Li₃H⁹⁺ as a square: a lower bound from the local energy, built term by term

An electron moves around these fixed nuclei, with positions (x, y, z) in bohr:
  1: charge 1 at (0.329, 0.329, 0)
  2: charge 3 at (−0.171, 0.329, 0)
  3: charge 3 at (−0.171, −0.171, 0)
  4: charge 3 at (0.329, −0.171, 0)
E is the ground-state energy. In atomic units, without the constant repulsion between the nuclei, H = −∇²/2 + V, where V is the sum over the nuclei of −(charge)/(distance from the nucleus). Write Δ for ∇².
A variational calculation with many Gaussians gives E ≈ −19.113 (computed). The task is to prove a lower bound without a basis set.

Terms that are alike share a coefficient, and are written as sums:
  Σ is over all the nuclei
  Σ_A is over nucleus 1
  Σ_B is over nuclei 2 and 4
  Σ_C is over nucleus 3
  Σ_K is over the pairs (1, 2) and (1, 4), 0.50 apart
  Σ_M is over the pair (1, 3), 0.71 apart
  Σ_T is over the triples (1, 2, 3) and (1, 4, 3)
  Σ_U is over the triple (1, 2, 4)
Inside a sum, a, b and d are the electron's distances from the first, second and third nucleus. So |∇a| = 1 and Δa = 2/a, and c = ∇a·∇b is the cosine of the angle between the directions to the two nuclei. Also r² = x² + y² + z².

The local energy of φ = exp(−S) is
  W = Hφ/φ = V + ΔS/2 − |∇S|²/2.
For any state ψ, integration by parts gives ⟨ψ|H − W|ψ⟩ = ∫|∇ψ − ψ∇φ/φ|²/2 ≥ 0, so E ≥ inf W (Barta's inequality). Here S must be finite inside the region. It may have cusps, but no kink across a surface, which would add a delta function to W. W is concave in the coefficients of S, so optimizing them is a convex problem with one constraint for each configuration, and only a few constraints are active. Adding a multiple of f to S changes W at the rate Δf/2 − ∇S·∇f. It can raise the best bound by at most its coefficient times the sum of these rates, weighted by the active constraints' Lagrange multipliers. Limits are for ε → 0⁺. Where W diverges, the constraint is that its leading coefficient is not negative, and the rates are those of that coefficient. The rates use the printed coefficients. Multipliers and optimized values are only computed. The multipliers add up to 1, apart from those where W diverges, and negligible ones are left out. “Proved” means that W ≥ the bound was verified for all configurations by interval arithmetic on boxes, with 1/r as a coordinate far away, and with each pole bounded through its coefficient. Proved bounds are rounded down, and the gaps and their percentages come from the bounds and E as printed.

Start with S = α Σ_A(a) + β Σ_B(a) + γ Σ_C(a), a product of orbitals on all the nuclei. W's poles at the nuclei must not be negative, so α ≥ 1, β ≥ 3 and γ ≥ 3. But far away all the ∇a are parallel, so |∇S|² tends to at least 100, and the best bound is only −50. S needs each cusp only near its own nucleus.

Each new term comes from a scan of simple ones, with additive constants sized from the variational calculation. Every candidate in turn is added, with all the coefficients roughly optimized, and one is picked by how close its bound comes to the computed E, with a penalty for a long formula. The other candidates shown are sampled afterwards, favouring those that gain, but leaving out any that beat it or nearly tie. Pairs of the candidates shown are tried too, though some may be skipped. A pair is kept only if it looks clearly better than those tried that include the term picked and have no tiny coefficient. The search also tries dropping a term that it added earlier, or changing any additive constant in it. These tries are reported only when they are adopted.

Round 1. About 330 candidates are tried for a term δf, including these:
  f = Σ_M(a/(a + b)), Δf = Σ_M(2/(a(a + b)) − 2(2 + c)/(a + b)² − 2a/(b(a + b)²) + 4a(1 + c)/(a + b)³).
  f = Σ_T(ln(a + b + d)).
  f = ln(Σ(1/(2 + a)²)), for which, with m for the sum, ∇m = Σ((−2/(2 + a)³)∇a), Δm = Σ(6/(2 + a)⁴ − 4/(a(2 + a)³)) and Δf = Δm/m − |∇m|²/m².
  f = Σ_M((a − b)⁴), Δf = Σ_M(8(a − b)³/a − 8(a − b)³/b + 24(1 − c)(a − b)²).
  f = Σ_K(ln(a² + b²)), Δf = Σ_K(12/(a² + b²) − 4a²/(a² + b²)² − 4b²/(a² + b²)² − 8abc/(a² + b²)²).
  f = Σ_K((a − b)²), Δf = Σ_K(12 − 4a/b − 4b/a − 4c).
  f = ln(0.2 Σ_A(exp(−3a)) + Σ_B(exp(−3a)) + Σ_C(exp(−3a))).
With all the coefficients optimized again:
  f | best δ | bound
  Σ_M(a/(a + b)) | no gain (meaning under about 1% of what is left to gain)
  Σ_T(ln(a + b + d)) | 0.93 | −40.8
  ln(Σ(1/(2 + a)²)) | −13 | −21.5
  Σ_M((a − b)⁴) | −2.2 | −27.4
  Σ_K(ln(a² + b²)) | no gain
  Σ_K((a − b)²) | −3.2 | −26.5
  ln(0.2 Σ_A(exp(−3a)) + Σ_B(exp(−3a)) + Σ_C(exp(−3a))) | −1.2 | −19.7
Keep ln(0.2 Σ_A(exp(−3a)) + Σ_B(exp(−3a)) + Σ_C(exp(−3a))), so that S = α Σ_A(a) + β Σ_B(a) + γ Σ_C(a) + δ ln(0.2 Σ_A(exp(−3a)) + Σ_B(exp(−3a)) + Σ_C(exp(−3a))).
With δ = −1.24, γ = 0.64, β = 0.43 and α = 0.12, E ≥ −19.72 is proved, which leaves a gap of 0.61 to the computed E.
At the optimum, the active constraints are:
  (1) (0.05, 0.051, 0.235), 0.39 from nucleus 3: multiplier 0.66
  (2) (−0.27, −0.27, 0), 0.14 from nucleus 3: multiplier 0.21
  (3) (0.44, −0.21, 0), 0.12 from nucleus 4: multiplier 0.13

Round 2. About 300 candidates are tried for a term ηf, including these:
  f = ln(Σ_A(exp(−6a)) + 30 Σ_B(exp(−6a)) + Σ_C(exp(−6a))).
  f = √(0.3 + r²), Δf = 3/√(0.3 + r²) − r²/((0.3 + r²)√(0.3 + r²)).
  f = Σ_B(ln(0.03 + a²)), Δf = Σ_B(6/(0.03 + a²) − 4a²/(0.03 + a²)²).
  f = Σ_K(1/(0.3 + ab)), Δf = Σ_K(−2a/(b(0.3 + ab)²) − 2b/(a(0.3 + ab)²) − 2c/(0.3 + ab)² + 2a²/(0.3 + ab)³ + 2b²/(0.3 + ab)³ + 4abc/(0.3 + ab)³).
  f = ln(Σ_A(exp(−3a)) + Σ_B(exp(−3a)) + 0.03 Σ_C(exp(−3a))).
  f = xy/(0.1 + r²)², Δf = 24r²xy/(0.1 + r²)⁴ − 28xy/(0.1 + r²)³.
With all the coefficients optimized again:
  f | rates at (1), (2), (3) | weighted sum | best η | bound
  ln(Σ_A(exp(−6a)) + 30 Σ_B(exp(−6a)) + Σ_C(exp(−6a))) | 7.8, 13, −19 | 5.4 | 0.036 | −19.56
  √(0.3 + r²) | 1.1, −0.83, −1.6 | 0.34 | 1.5 | −19.34
  Σ_B(ln(0.03 + a²)) | −0.58, −19, 17 | −2.2 | −0.054 | −19.64
  Σ_K(1/(0.3 + ab)) | −2.0, 18, −1.6 | 2.3 | 0.016 | −19.68
  ln(Σ_A(exp(−3a)) + Σ_B(exp(−3a)) + 0.03 Σ_C(exp(−3a))) | −0.17, 8.5, −5.0 | 1.0 | 0.096 | −19.66
  xy/(0.1 + r²)² | −6.6, −28, 5.4 | −9.5 | −0.010 | −19.66
Keep √(0.3 + r²), so that S = α Σ_A(a) + β Σ_B(a) + γ Σ_C(a) + δ ln(0.2 Σ_A(exp(−3a)) + Σ_B(exp(−3a)) + Σ_C(exp(−3a))) + η√(0.3 + r²).
With η = 1.5, δ = −1.45, γ = 0.07, β = −0.12 and α = 0.08, E ≥ −19.35 is proved, which leaves a gap of 0.24.
At the optimum, the active constraints are:
  (1) (0.015, −0.287, 0), 0.22 from nucleus 3: multiplier 0.476
  (2) (0.24, 0.24, 0.31), 0.33 from nucleus 1: multiplier 0.46
  (3) (0.386, −0.206, 0), 0.067 from nucleus 4: multiplier 0.06
  (4) (0.02, 0.02, 0), 0.27 from nucleus 3: multiplier 0.004

Round 3. About 290 candidates are tried for a term ζf, including these:
  f = Σ_U(abd/(a + b + d)²).
  f = Σ_A(ln(0.03 + a²)), Δf = Σ_A(6/(0.03 + a²) − 4a²/(0.03 + a²)²).
  f = Σ_A(ln(1 + a)), Δf = Σ_A(2/(a(1 + a)) − 1/(1 + a)²).
  f = Σ_M(1/(0.3 + ab)), Δf = Σ_M(−2a/(b(0.3 + ab)²) − 2b/(a(0.3 + ab)²) − 2c/(0.3 + ab)² + 2a²/(0.3 + ab)³ + 2b²/(0.3 + ab)³ + 4abc/(0.3 + ab)³).
  f = ln(0.1 Σ_A(exp(−6a)) + Σ_B(exp(−6a)) + Σ_C(exp(−6a))).
  f = x²y²/(0.03 + r²)², Δf = 2x²/(0.03 + r²)² + 2y²/(0.03 + r²)² − 44x²y²/(0.03 + r²)³ + 24r²x²y²/(0.03 + r²)⁴.
With all the coefficients optimized again:
  f | rates at (1), (2), (3), (4) | weighted sum | best ζ | bound
  Σ_U(abd/(a + b + d)²) | 0.077, −0.16, 1.7, −0.0016 | 0.065 | 0.17 | −19.330
  Σ_A(ln(0.03 + a²)) | −4.2, 0.36, −6.1, 9.7 | −2.2 | −0.0078 | −19.328
  Σ_A(ln(1 + a)) | −0.71, 0.42, −0.90, 2.0 | −0.19 | −0.13 | −19.325
  Σ_M(1/(0.3 + ab)) | −1.7, 4.3, 8.5, −5.7 | 1.7 | 0.015 | −19.323
  ln(0.1 Σ_A(exp(−6a)) + Σ_B(exp(−6a)) + Σ_C(exp(−6a))) | −1.2, 15, −54, −1.0 | 3.1 | 0.063 | −19.267
  x²y²/(0.03 + r²)² | 6.2, −0.68, −3.8, 0.70 | 2.4 | 0.0086 | −19.326
Keep ln(0.1 Σ_A(exp(−6a)) + Σ_B(exp(−6a)) + Σ_C(exp(−6a))), so that S = α Σ_A(a) + β Σ_B(a) + γ Σ_C(a) + δ ln(0.2 Σ_A(exp(−3a)) + Σ_B(exp(−3a)) + Σ_C(exp(−3a))) + η√(0.3 + r²) + ζ ln(0.1 Σ_A(exp(−6a)) + Σ_B(exp(−6a)) + Σ_C(exp(−6a))).
With ζ = 0.06, η = 1.5, δ = −1.66, γ = 0.02, β = −0.233 and α = 0.1, E ≥ −19.27 is proved, which leaves a gap of 0.16.
At the optimum, the active constraints are:
  (1) (0.06, 0.37, 0.38), 0.45 from nucleus 2: multiplier 0.38
  (2) (−0.04, −0.04, 0), 0.19 from nucleus 3: multiplier 0.31
  (3) (−0.239, 0.425, 0), 0.12 from nucleus 2: multiplier 0.17
  (4) (−0.1, −0.37, 0), 0.21 from nucleus 3: multiplier 0.12
  (5) (−0.12, −0.12, 0.21), 0.22 from nucleus 3: multiplier 0.02

Round 4. About 280 candidates are tried for a term κf, including these:
  f = x²y²/(0.3 + r²)², Δf = 2x²/(0.3 + r²)² + 2y²/(0.3 + r²)² − 44x²y²/(0.3 + r²)³ + 24r²x²y²/(0.3 + r²)⁴.
  f = ln(Σ_A(exp(−6a)) + 5 Σ_B(exp(−6a)) + Σ_C(exp(−6a))).
  f = x²y²/(0.03 + r²)³, Δf = 2x²/(0.03 + r²)³ + 2y²/(0.03 + r²)³ − 66x²y²/(0.03 + r²)⁴ + 48r²x²y²/(0.03 + r²)⁵.
  f = ln(2 Σ_A(exp(−4a)) + Σ_B(exp(−4a)) + Σ_C(exp(−4a))).
  f = x²y²/(0.03 + r²)².
  f = Σ_M(b/(0.3 + a)), Δf = Σ_M(2/(b(0.3 + a)) − 2b/(a(0.3 + a)²) − 2c/(0.3 + a)² + 2b/(0.3 + a)³).
  f = Σ_K(ln(a² + b²)).
With all the coefficients optimized again:
  f | rates at (1), (2), (3), (4), (5) | weighted sum | best κ | bound
  x²y²/(0.3 + r²)² | 0.335, 0.0345, −1.16, 0.353, 0.113 | −0.015 | no gain
  ln(Σ_A(exp(−6a)) + 5 Σ_B(exp(−6a)) + Σ_C(exp(−6a))) | 15, −2.1, −19, 7.8, 7.2 | 2.9 | 0.024 | −19.212
  x²y²/(0.03 + r²)³ | 4.0, 26, −4.3, 15, 2.9 | 11 | 0.00033 | −19.264
  ln(2 Σ_A(exp(−4a)) + Σ_B(exp(−4a)) + Σ_C(exp(−4a))) | 7.8, −6.3, −4.8, 2.7, 1.5 | 0.55 | 0.024 | −19.261
  x²y²/(0.03 + r²)² | 1.2, 1.6, −3.6, 2.0, 0.44 | 0.59 | no gain
  Σ_M(b/(0.3 + a)) | −1.8, 6.6, −1.5, 0.78, 1.8 | 1.2 | 0.035 | −19.232
  Σ_K(ln(a² + b²)) | −14, 21, −14, −15, −5.1 | −3.1 | −0.0051 | −19.254
Keep ln(Σ_A(exp(−6a)) + 5 Σ_B(exp(−6a)) + Σ_C(exp(−6a))), so that S = α Σ_A(a) + β Σ_B(a) + γ Σ_C(a) + δ ln(0.2 Σ_A(exp(−3a)) + Σ_B(exp(−3a)) + Σ_C(exp(−3a))) + η√(0.3 + r²) + ζ ln(0.1 Σ_A(exp(−6a)) + Σ_B(exp(−6a)) + Σ_C(exp(−6a))) + κ ln(Σ_A(exp(−6a)) + 5 Σ_B(exp(−6a)) + Σ_C(exp(−6a))).
With κ = 0.024, ζ = 0.04, η = 1.5, δ = −1.648, γ = −0.034, β = −0.169 and α = 0.053, E ≥ −19.215 is proved, which leaves a gap of 0.10.
At the optimum, the active constraints with the largest multipliers are:
  (1) (0.03, 0.36, 0.28), 0.35 from nucleus 2: multiplier 0.303
  (2) (−0.04, −0.04, 0), 0.19 from nucleus 3: multiplier 0.22
  (3) (−0.335, 0.178, 0), 0.22 from nucleus 2: multiplier 0.22
  (4) (0.43, −0.25, 0), 0.13 from nucleus 4: multiplier 0.11

Round 5. About 260 candidates are tried for a term νf, including these:
  f = Σ_T(ln(a² + b² + d²)).
  f = Σ_U(abd/(a + b + d)³).
  f = Σ_A(√(0.3 + a²)), Δf = Σ_A(3/√(0.3 + a²) − a²/((0.3 + a²)√(0.3 + a²))).
  f = ln(1.5 Σ_A(exp(−2.5a)) + Σ_B(exp(−2.5a)) + Σ_C(exp(−2.5a))).
  f = Σ_A(ln(0.3 + a)), Δf = Σ_A(2/(a(0.3 + a)) − 1/(0.3 + a)²).
With all the coefficients optimized again:
  f | best ν | bound
  Σ_T(ln(a² + b² + d²)) | no gain
  Σ_U(abd/(a + b + d)³) | −0.21 | −19.204
  Σ_A(√(0.3 + a²)) | 0.092 | −19.187
  ln(1.5 Σ_A(exp(−2.5a)) + Σ_B(exp(−2.5a)) + Σ_C(exp(−2.5a))) | no gain
  Σ_A(ln(0.3 + a)) | −0.045 | −19.186
Keep Σ_A(ln(0.3 + a)), so that S = α Σ_A(a) + β Σ_B(a) + γ Σ_C(a) + δ ln(0.2 Σ_A(exp(−3a)) + Σ_B(exp(−3a)) + Σ_C(exp(−3a))) + η√(0.3 + r²) + ζ ln(0.1 Σ_A(exp(−6a)) + Σ_B(exp(−6a)) + Σ_C(exp(−6a))) + κ ln(Σ_A(exp(−6a)) + 5 Σ_B(exp(−6a)) + Σ_C(exp(−6a))) + ν Σ_A(ln(0.3 + a)).
With ν = −0.05, κ = 0.021, ζ = 0.05, η = 1.66, δ = −1.694, γ = −0.086, β = −0.244 and α = 0.113, E ≥ −19.189 is proved, which leaves a gap of 0.076.

In all, S = 0.113 Σ_A(a) − 0.244 Σ_B(a) − 0.086 Σ_C(a) − 1.694 ln(0.2 Σ_A(exp(−3a)) + Σ_B(exp(−3a)) + Σ_C(exp(−3a))) + 1.66√(0.3 + r²) + 0.05 ln(0.1 Σ_A(exp(−6a)) + Σ_B(exp(−6a)) + Σ_C(exp(−6a))) + 0.021 ln(Σ_A(exp(−6a)) + 5 Σ_B(exp(−6a)) + Σ_C(exp(−6a))) − 0.05 Σ_A(ln(0.3 + a))
gives E ≥ −19.189. The gap is 0.40% of the binding energy, −E.